A ground-state bootstrap for a spin-½ chain with XYY, YYX, XZ and ZX terms

Each site n ∈ ℤ has a spin ½, with Pauli matrices Xₙ, Yₙ, Zₙ, and

H = Σₙ [−XₙYₙ₊₁Yₙ₊₂ − YₙYₙ₊₁Xₙ₊₂ + XₙZₙ₊₁ + ZₙXₙ₊₁].

Without a trial state, bound ⟨XₙXₙ₊₂⟩ and the energy per site, e, in every translation-invariant ground state.

Bounds are rounded outwards (lower ones down, upper ones up). Widths and percentages come from the printed bounds.

A ground state is stationary and no local operator A can lower its energy, so ⟨[H, A]⟩ = 0 and ⟨A†[H, A]⟩ ≥ 0. Here

[H, Xₙ] = 2i(Xₙ₋₁Yₙ + YₙXₙ₊₁ + Xₙ₋₂Yₙ₋₁Zₙ + Xₙ₋₁ZₙYₙ₊₁ + Yₙ₋₁ZₙXₙ₊₁ + ZₙYₙ₊₁Xₙ₊₂),
[H, Yₙ] = 2i(−Xₙ₋₁Xₙ + Zₙ₋₁Zₙ − XₙXₙ₊₁ + ZₙZₙ₊₁ − Yₙ₋₂Yₙ₋₁Zₙ − ZₙYₙ₊₁Yₙ₊₂),
[H, Zₙ] = 2i(−Zₙ₋₁Yₙ − YₙZₙ₊₁ − Xₙ₋₂Yₙ₋₁Xₙ + Yₙ₋₂Yₙ₋₁Yₙ − Xₙ₋₁XₙYₙ₊₁ − Yₙ₋₁XₙXₙ₊₁ − XₙYₙ₊₁Xₙ₊₂ + YₙYₙ₊₁Yₙ₊₂).

A semidefinite program over locally translation-invariant density matrices on four spins gives only ⟨XₙXₙ₊₂⟩ ≥ −1. Each line adds one equation, or the real part of one inequality, rescaled and with its strings translated to the origin. It was picked for its gain and brevity, from up to 12 violated ones tried at that step. Its value at the previous optimum and the program's new bound follow.
- A = Y₁ + Y₂ − 2iZ₁Z₂: ⟨7X₁Z₂ + 4Y₁Y₂ + 7Z₁X₂ + 4Z₁Z₃ − 5X₁Y₂Y₃ − 5Y₁Y₂X₃ − 2Y₁Y₂Z₄ − 2Z₁Y₃Y₄⟩ ≤ −4 (was 0.00), and still ⟨XₙXₙ₊₂⟩ ≥ −1.
- A = X₁Z₂ − 2Y₁Y₂ + Z₁X₂: ⟨5X₁Z₂ + 5Z₁X₂ − 4X₁X₃ − 4Z₁Z₃ − 6X₁Y₂Y₃ − 6Y₁Y₂X₃ − 4Y₁Z₂Y₃ − X₁Y₂Y₄ + 2Y₁Y₂Z₄ − Y₁Y₃X₄ + 2Z₁Y₃Y₄⟩ ≤ 0 (was 8.00), and now ⟨XₙXₙ₊₂⟩ ≥ −0.837.
- A = Y₁Z₂: ⟨Z₁ − X₁X₂ − X₁X₃ + Y₁Y₃ − X₁X₂Z₃ − Y₁Y₂Z₃ + Z₁Z₂Z₃ − Y₁X₂Y₃X₄ + Y₁Y₂Y₃Y₄ − Y₁Y₂Z₃Z₄⟩ = 0 (was 1.68), and now ⟨XₙXₙ₊₂⟩ ≥ −0.779.
- A = 2Y₁ + Y₂ − 2iZ₁Z₂: ⟨22X₁Z₂ + 12Y₁Y₂ + 22Z₁X₂ + 12Z₁Z₃ − 13X₁Y₂Y₃ − 13Y₁Y₂X₃ − 8Y₁Y₂Z₄ − 4Z₁Y₃Y₄⟩ ≤ −12 (was −11.00), and now ⟨XₙXₙ₊₂⟩ ≥ −0.766.

Starting afresh from ⟨XₙXₙ₊₂⟩ ≤ 1:
- A = Y₁ + Y₂ + 2iX₁X₂: ⟨7X₁Z₂ + 4Y₁Y₂ + 7Z₁X₂ + 4X₁X₃ − 5X₁Y₂Y₃ − 5Y₁Y₂X₃ + 4Y₁Z₂Y₃⟩ ≤ −4 (was 4.00), and now ⟨XₙXₙ₊₂⟩ ≤ 0.828.
- A = X₁ − iY₁X₂: ⟨2X₁Z₂ + 4Z₁X₂ + 2X₁X₃ − 2X₁X₂Z₃ − 3X₁Y₂Y₃ − 2X₁Z₂X₃ − 5Y₁Y₂X₃⟩ ≤ −2 (was −1.01), and now ⟨XₙXₙ₊₂⟩ ≤ 0.807.
- A = Y₁: ⟨2X₁X₂ − 2Z₁Z₂ + Y₁Y₂Z₃ + Z₁Y₂Y₃⟩ = 0 (was 1.03), and now ⟨XₙXₙ₊₂⟩ ≤ 0.794.
- A = X₁Z₂ + Y₁Y₂ + Z₁X₂: ⟨2X₁Z₂ + 2Z₁X₂ + 2X₁X₃ + 2Z₁Z₃ − 3X₁Y₂Y₃ − 3Y₁Y₂X₃ + 2Y₁Z₂Y₃ − X₁Y₂Y₄ − Y₁Y₂Z₄ − Y₁Y₃X₄ − Z₁Y₃Y₄⟩ ≤ 0 (was 0.46), and now ⟨XₙXₙ₊₂⟩ ≤ 0.790.

Starting afresh from e ≤ 2.105:
- A = Z₂ + 2iZ₁Y₂: ⟨5X₁Z₂ + 13Z₁X₂ + 4Z₁Z₃ − 4X₁X₂Z₃ − 19X₁Y₂Y₃ − 4X₁Z₂X₃ − 11Y₁Y₂X₃ + 4Y₁Z₂Y₃ − 4Z₁Y₃Y₄⟩ ≤ −4 (was 32.73), and now e ≤ 0.579.
- A = 2Y₁ − iZ₁Z₂: ⟨5X₁Z₂ + 2Y₁Y₂ + 5Z₁X₂ + 2Z₁Z₃ − 3X₁Y₂Y₃ − 3Y₁Y₂X₃ − 2Y₁Y₂Z₄⟩ ≤ −2 (was 4.22), and now e ≤ 0.172.
- A = X₁Y₂ + 2Y₁Z₂: ⟨15X₁Z₂ − 4Y₁Y₂ + 5Z₁X₂ − 4X₁X₃ − 4Z₁Z₃ + 4X₁X₂Z₃ − 11X₁Y₂Y₃ + 4X₁Z₂X₃ − 17Y₁Y₂X₃ + 4Z₁Y₃Y₄⟩ ≤ 0 (was 12.97), and now e ≤ 0.038.

The state may be averaged over complex conjugation and over the Pauli strings that commute with H, which settles many equations. With the remaining ones that fit the window (for single strings A within it), and the inequalities of all A on k adjacent spins, the bounds are as follows. Widths are those of e, relative to the estimate |e| ≈ 2.03124 from the trial state below.

spins | k | equations | ⟨XₙXₙ₊₂⟩ | e | width / |e| | time
3 | 1 | 1 | −1 to 1 | −2.687 to 0.001 | 132% | 0.07 s
4 | 2 | 5 | −0.633 to 0.677 | −2.099 to −0.527 | 77% | 0.1 s
5 | 3 | 22 | −0.182 to 0.390 | −2.0559 to −1.092 | 47% | 2 s
6 | 3 | 94 | −0.088 to 0.355 | −2.051 to −1.114 | 46% | 31 s

A matrix-product state of bond dimension 32 has ⟨XₙXₙ₊₂⟩ = 0.2508 and proves e ≤ −2.03124. On five spins:

conditions | ⟨XₙXₙ₊₂⟩
equations only | −0.902 to 0.769
equations, k = 1 | −0.899 to 0.767
equations, k = 2 | −0.546 to 0.554
equations, k = 3 | −0.182 to 0.390
e ≤ −2.03124 only | 0.133 to 0.340
equations, k = 3, e ≤ −2.03124 | 0.198 to 0.284

The interval from commutators, of width 0.572, is 2.8 times wider than the one from the trial energy, of width 0.207. On five spins positivity alone gives e ≥ −2.0579, and commutators raise that to −2.0559, closing about 8% of its gap to −2.03124. Without a trial state, the best bounds are −0.088 ≤ ⟨XₙXₙ₊₂⟩ ≤ 0.355 and −2.051 ≤ e ≤ −1.114. They come from the first table's row for six spins. The programs' certificates are not printed.